Inner projections for two particles on a sphere around a magnetic monopole, with Lorentzian repulsion

Two charged particles on a sphere that is pierced evenly by six flux quanta have H = ½(π₁² + π₂²) + V, with V = 50/(1 + r²) along the chord r, for unit radius. The π are kinetic momenta, every Landau level is kept, and there is no Zeeman term. E is the second level with total angular momentum 0, whose states are spatially symmetric.

Bounds are rounded outwards (lower ones down, upper ones up). Gaps come from the printed numbers.

Write the state as f(r) times the free state in the lowest Landau level. On f, H = 3 + K + V, and means ⟨…⟩ have the weight r¹³ on [0, 2]. Here Krᵏ = ¼k(k + 14) rᵏ − k(k + 12) rᵏ⁻², so Kr² = −28 + 8r² and Kr³ = −45r + (51/4)r³. Its levels are 0, 8, 18, 30, 44, … ⟨Krᵏ⟩ = 0 and ⟨r⟩ = 28/15 give ⟨r²⟩ = 7/2, ⟨r³⟩ = 112/17, ⟨r⁴⟩ = 112/9, ⟨r⁵⟩ = 448/19, ⟨r⁶⟩ = 224/5, ⟨r⁷⟩ = 256/3 and ⟨r⁸⟩ = 1792/11.

Schwarz's inequality gives V ≥ |g⟩⟨g|/⟨g²/V⟩ for any g. Choosing g = (K − ε)f makes this weaker repulsion solvable: it lifts as many of K's levels above ε as the quadratic form G = ⟨fg⟩ + ⟨g²/V⟩ has negative directions. Try f = 1 − (2/7)r², with Kf = 8 − (16/7)r² and 1/V = (1 + r²)/50:
⟨f²⟩ = ⟨1 − (4/7)r² + (4/49)r⁴⟩ = 1 − 2 + 64/63 = 1/63
⟨(1 + r²)f²⟩ = ⟨1 + (3/7)r² − (24/49)r⁴ + (4/49)r⁶⟩ = 1 + 3/2 − 128/21 + 128/35 = 13/210.
So G = (13/10500)(ε − 8)² − (1/63)(ε − 8), negative from 8.000 to 20.821. K's next level is 18, so this proves only E − 3 ≥ 18.

At ε = 21.016, two of three levels must be lifted:
f = 1 − 0.9385r² + 0.3469r³
g = 5.262 − 15.6105r + 12.215516r² − 2.8674754r³
⟨fg⟩ ≈ −0.001683
⟨g²/V⟩ ≈ 0.0005169;
f = 1 − 4.044r² + 1.986r³
g = 92.216 − 89.37r + 52.636704r² − 16.416276r³
⟨fg⟩ ≈ −4.219605
⟨g²/V⟩ ≈ 4.219448.
G ≈ [[−0.0011661, 8.06×10⁻⁶], [8.06×10⁻⁶, −0.000157]] is negative definite, so E − 3 ≥ 21.016. Bazley's projection on 2, 3, 4 and 8 of K's eigenfunctions gives 18.000, 21.01991, 21.0204124 and 21.020419425.

Building f from the first n of 1, r², r³, …, with Rayleigh–Ritz in the same, encloses E − 3. Gaps are relative to V's shift of this level, about 13.0.
n | lower | upper | gap | time
3 | 21.0167 | 21.0266 | 0.076% | 10 ms
4 | 21.020409 | 21.020427 | 0.00014% | 10 ms
6 | 21.02041942529 | 21.02041942570 | 3.2×10⁻⁹% | 20 ms
So 24.02041942529 ≤ E ≤ 24.02041942570.